Spectral gap of a quantum graph with ten vertices and eleven wires

The wires are AB, DH, GJ of length 1; AC, AD, CD, CE, EF, EG, FG, FI of length 2. The Hamiltonian is −d²/dx², with ψ continuous and outgoing slopes that add up to zero at each vertex, so λ₁ = 0. Bound the gap λ₂. Does an extra wire raise it or lower it?

Bounds are rounded outwards (lower ones down, upper ones up). Percentages and ratios come from the printed bounds.

Cutting AB, CE, DH, FI or GJ disconnects the graph, so rearrangement compares it only with an interval of the same length 19 (Nicaise): λ₂ ≥ π²/361 ≥ 0.0273.

From above, take ψ linear on each wire, with A = −7, B = −7, C = −4, D = −7, E = 3, F = 6, G = 6, H = −7, I = 7, J = 6.

wire | ℓ | ∫ψ′² | ∫ψ | ∫ψ²
AB | 1 | 0 | −7 | 49
AC | 2 | 9/2 | −11 | 62
AD | 2 | 0 | −14 | 98
CD | 2 | 9/2 | −11 | 62
CE | 2 | 49/2 | −1 | 26/3
DH | 1 | 0 | −7 | 49
EF | 2 | 9/2 | 9 | 42
EG | 2 | 9/2 | 9 | 42
FG | 2 | 0 | 12 | 72
FI | 2 | 1/2 | 13 | 254/3
GJ | 1 | 0 | 6 | 36
all | 19 | 43 | −2 | 1816/3

With its mean removed, λ₂ ≤ 43/(1816/3 − (−2)²/19) = 2451/34492 ≤ 0.07106.

On all such functions, ∫ψ′² − 0.069∫ψ² has the diagonal (1.885, 0.977, 1.362, 1.885, 1.362, 1.362, 1.885, 0.977, 0.454, 0.977) and the off-diagonals −1.0115 for ℓ = 1 and −0.523 for ℓ = 2. Of its pivots 1.89, 0.434, 1.04, 0.862, 0.884, 1.05, 0.917, −0.892, 0.177, 0.024, one is negative, so these functions' gap exceeds 0.069. The rest of a general ψ vanishes at the vertices, adds its energy without a cross term, and costs at least π²/4. By Cauchy–Schwarz, 1/λ₂ ≤ 1/0.069 + 4/π², so λ₂ ≥ 0.06712. Dividing the wires into equal elements, the same two arguments give:

length | nodes | lower | upper | width/upper | time
1 | 18 | 0.06909 | 0.06959 | 0.72% | 2 ms
1/2 | 37 | 0.06915 | 0.06929 | 0.20% | 3 ms
1/4 | 75 | 0.069175 | 0.069206 | 0.045% | 6 ms
1/8 | 151 | 0.0691792 | 0.0691869 | 0.011% | 20 ms

On a wire of length ℓ, a solution of energy k² is fixed by its end values, which allows an exact count. The number of levels below k² is Σ⌊kℓ/π⌋ plus the number of negative Gaussian pivots of the vertex matrix with diagonal Σ cot kℓ and off-diagonals −1/sin kℓ.

Here every kℓ is below π, so only the pivots count.

k | pivots, A to J | count
0.26302 | 7.16, 1.65, 3.92, 3.23, 3.31, 3.97, 3.40, −3.71, 0.654, 7.1×10⁻⁵ | 1
0.26303 | 7.16, 1.65, 3.92, 3.23, 3.31, 3.97, 3.40, −3.71, 0.654, −0.00027 | 2

The count alone gives 0.0691795 ≤ λ₂ ≤ 0.0691848, and its lower bound is 2.5 times the first one.

An extra wire adds both a connection and some length. The same count is repeated for four of the 45 pairs of vertices, starting where the trial ψ differs most.

added | ℓ | trial ψ at its vertices | new λ₂ ≥ | new λ₂ ≤ | change of midpoint
AI | 1 | −7, 7 | 0.14711 | 0.14712 | +113%
AI | 3 | −7, 7 | 0.11898 | 0.11899 | +72%
AI | 8 | −7, 7 | 0.085547 | 0.085548 | +24%
DJ | 1 | −7, 6 | 0.14663 | 0.14664 | +112%
DJ | 3 | −7, 6 | 0.11555 | 0.11556 | +67%
DJ | 8 | −7, 6 | 0.083062 | 0.083063 | +20%
CE | 1 | −4, 3 | 0.11185 | 0.11186 | +62%
CE | 3 | −4, 3 | 0.088954 | 0.088955 | +29%
CE | 8 | −4, 3 | 0.074363 | 0.074364 | +7.5%
AB | 1 | −7, −7 | 0.064435 | 0.064436 | −6.9%
AB | 3 | −7, −7 | 0.056476 | 0.056477 | −18%
AB | 8 | −7, −7 | 0.042379 | 0.042380 | −39%

Among these, the largest rise is 113%, for AI of length 1, and the largest fall is 39%, for AB of length 8.